Weighted clusters for the spin-1/2 ring-exchange model on a 1/6-depleted body-centred cubic lattice, J = (1, 1, 1), K = 0.1

Spins 1/2 sit on an infinite body-centred cubic lattice with 1/6 of its sites removed. Its 3D cell has five sites (A1, A2, B1, B2, C), and B1(−1,0,0) is B1 shifted by (−1,0,0) cells. Each cell's 16 bonds form three symmetry classes:
class 1, J₁ = 1: A1–B1, A1–B1(−1,0,0), A1–B1(0,1,0), A1–B1(−1,1,0), A2–B2, A2–B2(−1,0,0), A2–B2(0,−1,0), A2–B2(−1,−1,0) (making sheets)
class 2, J₂ = 1: A1–C(0,0,−1), A1–C(−1,0,−1), A2–C, A2–C(−1,0,0) (making one-dimensional strands)
class 3, J₃ = 1: A1–B2, A1–B2(−1,0,0), A2–B1, A2–B1(−1,0,0) (making chains)
H = Σ J Sᵢ·Sⱼ + K Σ R counts each bond once, with K = 0.1 and ħ = 1. Each cell has a term R on the rings A1–B1–A1(1,0,0)–B1(0,1,0) and A2–B2(0,−1,0)–A2(1,0,0)–B2. It is the cyclic permutation of the four spins plus its inverse. Bound the ground-state energy per site, e.

Bounds are rounded outwards (lower ones down, upper ones up). Gaps and percentages come from the printed numbers.

Let c₁, c₂, c₃ be the means of ⟨S·S⟩ over each class and r that of ⟨R⟩ over the rings. Then e = 1.6 c₁ + 0.8 c₂ + 0.8 c₃ + 0.04 r. One bond has S·S = −3/4, 1/4 at total spin 0, 1, with levels −0.75, 0.25. R lies between −2 and 2. Term by term, e ≥ −(16/5) × 0.75 − (2/5) × 0.2 = −2.4800.

Any state bounds e from above. These repeat a unit along the given cell vectors, perhaps with commuting or disjoint gates on top, so that interval arithmetic can evaluate them on the infinite lattice.
optimized unit | repeated by | e ≤
five unentangled spins | (1,0,0) (0,1,0) (0,0,1) | −0.8 + 10⁻⁶
one 15-site cluster | (1,1,0) (1,0,1) (1,−1,−1) | −0.8780
one 15-site cluster joined by three 4-site and one 3-site gate | (3,0,0) (0,1,0) (0,0,1) | −0.9155

For Anderson's cluster bound, spread one cell's total couplings, 8 for c₁, 4 for c₂, 4 for c₃ and 0.2 for r, over the matching terms in a cluster, to make an operator W. Averaged over its symmetry copies, ⟨W⟩ = 5e in the ground state, so e ≥ λ/5 for its lowest eigenvalue λ. The weights can be tuned, and other terms added with weights that cancel over equivalent places, since neither changes that average. These are five of 38 clusters tried with tuned weights, each the best trade-off of bound and simplicity in its size range, except IV, picked as a weaker contrast:
I, B1 with two of its six neighbours and five further sites: B1, A2, A2(1,0,0), C, B2, B2(0,−1,0), B1(1,0,0), B1(−1,0,0)
II, B1 with two of its six neighbours and seven further sites: B1, A2, A2(1,0,0), C, B2, B2(0,−1,0), B1(1,0,0), B1(−1,0,0), C(1,0,0), C(−1,0,0)
III, A1 with its eight neighbours and four further sites: A1, B2, B2(−1,0,0), C(0,0,−1), C(−1,0,−1), A1(1,0,0), A1(−1,0,0), A2, A2(0,1,0), B1, B1(−1,0,0), B1(0,1,0), B1(−1,1,0)
IV, C with its four neighbours and eight further sites: C, A2, A1(0,0,1), A2(1,0,0), A1(1,0,1), C(1,0,0), C(−1,0,0), B1, B2(0,0,1), B2, B1(0,0,1), B2(0,−1,0), B1(0,1,1)
V, A1 with its eight neighbours and seven further sites: A1, C(0,0,−1), C(−1,0,−1), A2(0,0,−1), B2, B2(−1,0,0), A1(1,0,0), A1(−1,0,0), A2, A2(0,1,0), B1, B1(−1,0,0), B1(0,1,0), B1(−1,1,0), B2(1,0,0), B2(−2,0,0)

The table has certified lower bounds on e, with the number of free weights in brackets. The gap is from a row's best bound to the best trial state's energy, relative to 0.9255, that state's depth below the infinite-temperature energy 0.01.
cluster | sites | bonds by class | equal weights | tuned weights | added pair terms | added four-site terms | gap | seconds
I | 8 | 4+2+4 | −1.1308 | −1.1303 (1) | none free | none free | 23% | 0.2
II | 10 | 4+4+4 | −1.0695 | −1.0690 (2) | −1.0690 (4) | −1.0690 (10) | 17% | 0.3
III | 13 | 12+4+8 | −1.1054 | −0.9995 (5) | −0.9994 (6) | not run | 9.1% | 1
IV | 13 | 8+8+4 | −1.1262 | −1.1261 (1) | none free | none free | 23% | 0.6
V | 16 | 12+6+10 | −1.0927 | −0.9988 (7) | −0.9919 (13) | not run | 8.3% | 25
On V, tuned weights close 53% of the gap from −1.0927 and added pair terms 3.9%. The 10 sites of II beat the 13 of IV by 0.0571.

Number the sites of III from 1 to 13. Each row's terms share its weight evenly.
for | terms | equal weight | mean in a ground state of that W | tuned weight
c₁ | 1–10, 1–11, 1–12, 1–13 | 8/3 | −0.285 | 7.8
c₁ | 2–8, 2–9, 3–8, 3–9 | 8/3 | −0.380 | 0
c₁ | 6–10, 6–12, 7–11, 7–13 | 8/3 | −0.332 | 0.2
c₂ | 1–4, 1–5 | 2 | −0.340 | 4
c₂ | 4–6, 5–7 | 2 | −0.484 | 0
c₃ | 1–2, 1–3 | 1 | −0.256 | 4
c₃ | 2–6, 3–7 | 1 | −0.268 | 0
c₃ | 8–10, 8–11, 9–12, 9–13 | 2 | −0.336 | 0
r | 1–10–6–12, 7–11–1–13 | 0.2 | −0.108 | 0.2
Equal weights let c₁ be −0.380 on 2–8 but −0.285 on the equivalent 1–10. Tuning gives these two terms the weights 0 and 2.0, and both means become −0.308 in a mixture of the tuned W's lowest states. For total Sᶻ = 3/2, 5/2, 7/2, 9/2, 11/2, W's lowest levels are −4.9974, −4.9974, −4.9974, −4.9771, −4.9469, and no other sector goes below the least of them. With these rounded weights, interval Cholesky factorization proves W ≥ −4.9975, so e ≥ −0.9995.

The best lower bound is the table's entry for V with added pair terms, whose certificate isn't printed. So −0.9919 ≤ e ≤ −0.9155, which is 0.1155 to 0.1919 below the unentangled state's −0.8. Diagonalizing 20 sites with periods (2,0,0) (0,2,0) (0,1,1) gives an uncertified −0.9781.
uncertified mean | optimum of cluster V | best trial state | difference × coefficient in e
c₁ | −0.3080 | −0.2761 | 0.0510
c₂ | −0.3147 | −0.3043 | 0.0083
c₃ | −0.3062 | −0.2889 | 0.0138
r | −0.0566 | 0.0186 | 0.0030
The last column adds up to 0.0761, which differs from cluster V's gap of 0.0764 owing to rounding.

Retuning cluster III, without added terms, at other values of K gives these bounds, beside its uncertified means:
K | e ≥ | c₁ | c₂ | c₃ | r
−0.5 | −1.0682 | −0.32 | −0.28 | −0.28 | 0.59
−0.3 | −1.0288 | −0.32 | −0.29 | −0.29 | 0.40
−0.1 | −1.0052 | −0.32 | −0.31 | −0.31 | 0.19
0.3 | −1.0130 | −0.30 | −0.32 | −0.31 | −0.29
0.5 | −1.0460 | −0.28 | −0.31 | −0.30 | −0.53
0.9 | −1.1662 | −0.25 | −0.25 | −0.25 | −1.00
Used as a trial state at another K, the original ground state has energy e + (0.4 r)(K − 0.1), which can't be below that row's bound. Since e ≤ −0.9155, K = 0.9 gives r ≥ (−1.1662 + 0.9155)/0.32 ≥ −0.784 and K = −0.5 gives r ≤ (−1.0682 + 0.9155)/(−0.24) ≤ 0.637.